Order of two Bloch levels at Γ in a body-centred tetragonal lattice with space group I4/mmm

A particle in the infinite continuum has H = −∇² + V, with

V = −0.3 C₁ − 0.3 C₂
C₁ = cos x cos z + cos y cos z
C₂ = cos 2x cos y cos z + cos x cos 2y cos z

The coordinates are the phases bᵢ·r of the conventional cell's reciprocal basis, so ∇² = ∂x² + ∂y² + 0.75∂z², with energies in units of ħ²b₁²/2m. Reciprocal vectors G = (h, j, l) have integer entries with h + j + l even, and |G|² = h² + j² + 0.75l².

At Bloch vector k = (0, 0, 0), sector A is even under (x, y, z) → (x, −y, z) and (x, y, −z), and odd under (−x, y, z). Sector B is even under (−x, y, z), and odd under (x, y, −z) and (x, −y, z). Bound their lowest levels, E_A and E_B, and Δ = E_B − E_A.

Bounds and percentage ranges are rounded outwards (lower limits down, upper ones up). Percentages, and bounds on Δ for this V, come from the printed numbers.

Term by term, V ≥ v = −(0.3×2 + 0.3×2) = −1.2.

Sector A has symmetrized waves of kinetic energy 1.75, 2, 4, …, of which 14 are needed.

function | kinetic energy t | mean square
f₁ = sin x cos z | 1.75 | 1/4
f₂ = sin x cos y | 2 | 1/4
f₃ = sin 2x | 4 | 1/2
f₄ = sin x cos y cos 2z | 5 | 1/8
f₅ = sin 2x cos y cos z | 5.75 | 1/8
f₆ = sin x cos 2y cos z | 5.75 | 1/8
f₇ = sin 2x cos 2z | 7 | 1/4
f₈ = sin 2x cos 2y | 8 | 1/4
f₉ = sin 3x cos z | 9.75 | 1/4
f₁₀ = sin 3x cos y | 10 | 1/4
f₁₁ = sin 2x cos 2y cos 2z | 11 | 1/8
f₁₂ = sin 3x cos y cos 2z | 13 | 1/8
f₁₃ = sin 3x cos 2y cos z | 13.75 | 1/8
f₁₄ = sin 2x cos 3y cos z | 13.75 | 1/8

C₁f₁ = (1/2) f₂ + (1/4) f₃ + (1/2) f₄ + (1/4) f₇
C₂f₁ = −(1/4) f₂ − (1/4) f₄ + (1/4) f₈ + (1/4) f₁₀ + (1/4) f₁₁ + (1/4) f₁₂
Vf₁ = −0.075 f₂ − 0.075 f₃ − 0.075 f₄ − 0.075 f₇ − 0.075 f₈ − 0.075 f₁₀ − 0.075 f₁₁ − 0.075 f₁₂
C₁f₂ = (1/2) f₁ + (1/2) f₅ + (1/2) f₆
C₂f₂ = −(1/4) f₁ + (1/4) f₅ − (1/4) f₆ + (1/4) f₉ + (1/4) f₁₃ + (1/4) f₁₄
Vf₂ = −0.075 f₁ − 0.225 f₅ − 0.075 f₆ − 0.075 f₉ − 0.075 f₁₃ − 0.075 f₁₄

So f₁ has energy θ = 1.75, and squared couplings (after normalization) w₂ = 0.075² = 0.005625, w₃ = 0.075²×2 = 0.01125, w₄ = 0.075²/2 = 0.0028125, w₇ = 0.075² = 0.005625, w₈ = 0.075² = 0.005625, w₁₀ = 0.075² = 0.005625, w₁₁ = 0.075²/2 = 0.0028125 and w₁₂ = 0.075²/2 = 0.0028125. Orthogonal to f₁ and f₂, H ≥ t + v ≥ 4 − 1.2 = 2.8. So E = 1.713 is a lower bound if the Schur complement of H − E on f₁ and f₂ is nonnegative. Each other function lowers that by at most the product of its couplings over t + v − E, which leaves 1/4 × [[a, b], [b, c]], with
a = 0.037 − 0.01125/1.087 − 0.0028125/2.087 − 0.005625/4.087 − 0.005625/5.087 − 0.005625/7.087 − 0.0028125/8.087 − 0.0028125/10.087 ≥ 0.0214
c = 0.287 − 0.028125/2.837 − 0.005625/6.837 − 0.005625/10.837 ≥ 0.2757
b = −0.075
As a > 0 and ac ≥ b², E_A ≥ 1.713. From above, f₁ + u f₂ has energy (1.75 − 0.15 u + 2 u²)/(1 + u²), and u = 0.28 gives E_A ≤ 1.730.

Sector B starts at t = 1.75, 5, 5.75, …, of which 16 are needed.

function | t | mean square
g₁ = sin y sin z | 1.75 | 1/4
g₂ = cos x sin y sin 2z | 5 | 1/8
g₃ = cos 2x sin y sin z | 5.75 | 1/8
g₄ = cos x sin 2y sin z | 5.75 | 1/8
g₅ = sin 2y sin 2z | 7 | 1/4
g₆ = sin y sin 3z | 7.75 | 1/4
g₇ = sin 3y sin z | 9.75 | 1/4
g₈ = cos 2x sin 2y sin 2z | 11 | 1/8
g₉ = cos 2x sin y sin 3z | 11.75 | 1/8
g₁₀ = cos x sin 2y sin 3z | 11.75 | 1/8
g₁₁ = cos x sin 3y sin 2z | 13 | 1/8
g₁₂ = cos 2x sin 3y sin z | 13.75 | 1/8
g₁₃ = sin 3y sin 3z | 15.75 | 1/4
g₁₄ = cos x sin 4y sin z | 17.75 | 1/8
g₁₅ = cos 2x sin 3y sin 3z | 19.75 | 1/8
g₁₆ = cos x sin 4y sin 3z | 23.75 | 1/8

C₁g₁ = (1/2) g₂ + (1/4) g₅
C₂g₁ = −(1/4) g₂ + (1/4) g₈ + (1/4) g₁₁
Vg₁ = −0.075 g₂ − 0.075 g₅ − 0.075 g₈ − 0.075 g₁₁
C₁g₅ = (1/4) g₁ + (1/2) g₄ + (1/4) g₆ + (1/4) g₇ + (1/2) g₁₀ + (1/4) g₁₃
C₂g₅ = (1/4) g₃ + (1/4) g₉ + (1/4) g₁₂ + (1/4) g₁₄ + (1/4) g₁₅ + (1/4) g₁₆
Vg₅ = −0.075 g₁ − 0.075 g₃ − 0.15 g₄ − 0.075 g₆ − 0.075 g₇ − 0.075 g₉ − 0.15 g₁₀ − 0.075 g₁₂ − 0.075 g₁₃ − 0.075 g₁₄ − 0.075 g₁₅ − 0.075 g₁₆

Here θ = 1.75, and w₂ = 0.075²/2 = 0.0028125, w₅ = 0.075² = 0.005625, w₈ = 0.075²/2 = 0.0028125 and w₁₁ = 0.075²/2 = 0.0028125. Keeping g₁ and g₅, with E = 1.7469 below 5 − 1.2:
a = 0.0031 − 0.0028125/2.0531 − 0.0028125/8.0531 − 0.0028125/10.0531 ≥ 0.0011
c = 5.2531 − 0.0140625/2.8031 − 0.005625/4.8031 − 0.005625/6.8031 − 0.0140625/8.8031 − 0.0028125/10.8031 − 0.005625/12.8031 − 0.0028125/14.8031 − 0.0028125/16.8031 − 0.0028125/20.8031 ≥ 5.24329
b = −0.075
As a > 0 and ac ≥ b², E_B ≥ 1.7469. From above, g₁ + u g₅ has energy (1.75 − 0.15 u + 7 u²)/(1 + u²), and u = 0.014 gives E_B ≤ 1.7490.

So far 0.0169 ≤ Δ ≤ 0.036, which already puts A lower. Now let P project on a sector's n functions of least kinetic energy, listed above or not. Ritz's upper bound ignores the rest. Schur's lower bound keeps the couplings to them, but lowers V to −1.2 among them. Aronszajn's lowers W = V + 1.2 ≥ 0 to WP(PWP)⁻¹PW, and also bounds the second level, which Temple's inequality needs.

sector | n | Ritz (upper) | Schur | Aronszajn | Temple | (upper − best lower)/splitting | time
A | 1 | 1.75 | 0.79 | 0.79 | no bound | 3466% | 5 ms
A | 3 | 1.7247 | 1.7186 | 1.7187 | 1.6286 | 22% | 5 ms
A | 7 | 1.7221 | 1.7194 | 1.7194 | 1.6603 | 9.7% | 5 ms
A | 17 | 1.719875 | 1.719797 | 1.719798 | 1.716950 | 0.28% | 5 ms
A | 38 | 1.71980528 | 1.71980493 | 1.71980494 | 1.71977934 | 0.0012% | 9 ms
B | 1 | 1.7500 | 1.7466 | 1.7466 | 1.7431 | 12% | 4 ms
B | 4 | 1.7492 | 1.7471 | 1.7471 | 1.7456 | 7.6% | 4 ms
B | 10 | 1.74776 | 1.74746 | 1.74747 | 1.74687 | 1.0% | 5 ms
B | 23 | 1.74749903 | 1.74749889 | 1.74749889 | 1.74749810 | 0.00051% | 6 ms

Hence 0.02769361 ≤ Δ ≤ 0.02769409, and A is lower. The table's percentages take the splitting as 0.02769385. Among all the levels at this k (uncertified), E_A is shared by bands 4 and 5 and E_B is shared by bands 6 and 7.

First-order perturbation theory gives Δ = 0, missing the splitting. Second order gives 1.75 − 0.005625/0.25 − 0.01125/2.25 − 0.0028125/3.25 − 0.005625/5.25 − 0.005625/6.25 − 0.005625/8.25 − 0.0028125/9.25 − 0.0028125/11.25 ≈ 1.718427 for A, which is provably too low, by about 5.0% of |Δ|. For B it gives 1.75 − 0.0028125/3.25 − 0.005625/5.25 − 0.0028125/9.25 − 0.0028125/11.25 ≈ 1.747509, which is provably too high, by 0.036% to 0.037% of |Δ|.

By Hellmann–Feynman, ⟨C⟩ is a level's slope in that term's amplitude. Every term has mean 0 in f₁ and g₁. The means in the converged states are uncertified, and the last column is proved.

term | mean in state A | in state B | Δ without the term
C₁ | 0.31 | 0.02 | [0.0223, 0.0224]
C₂ | −0.12 | −0.002 | [0.0746, 0.0747]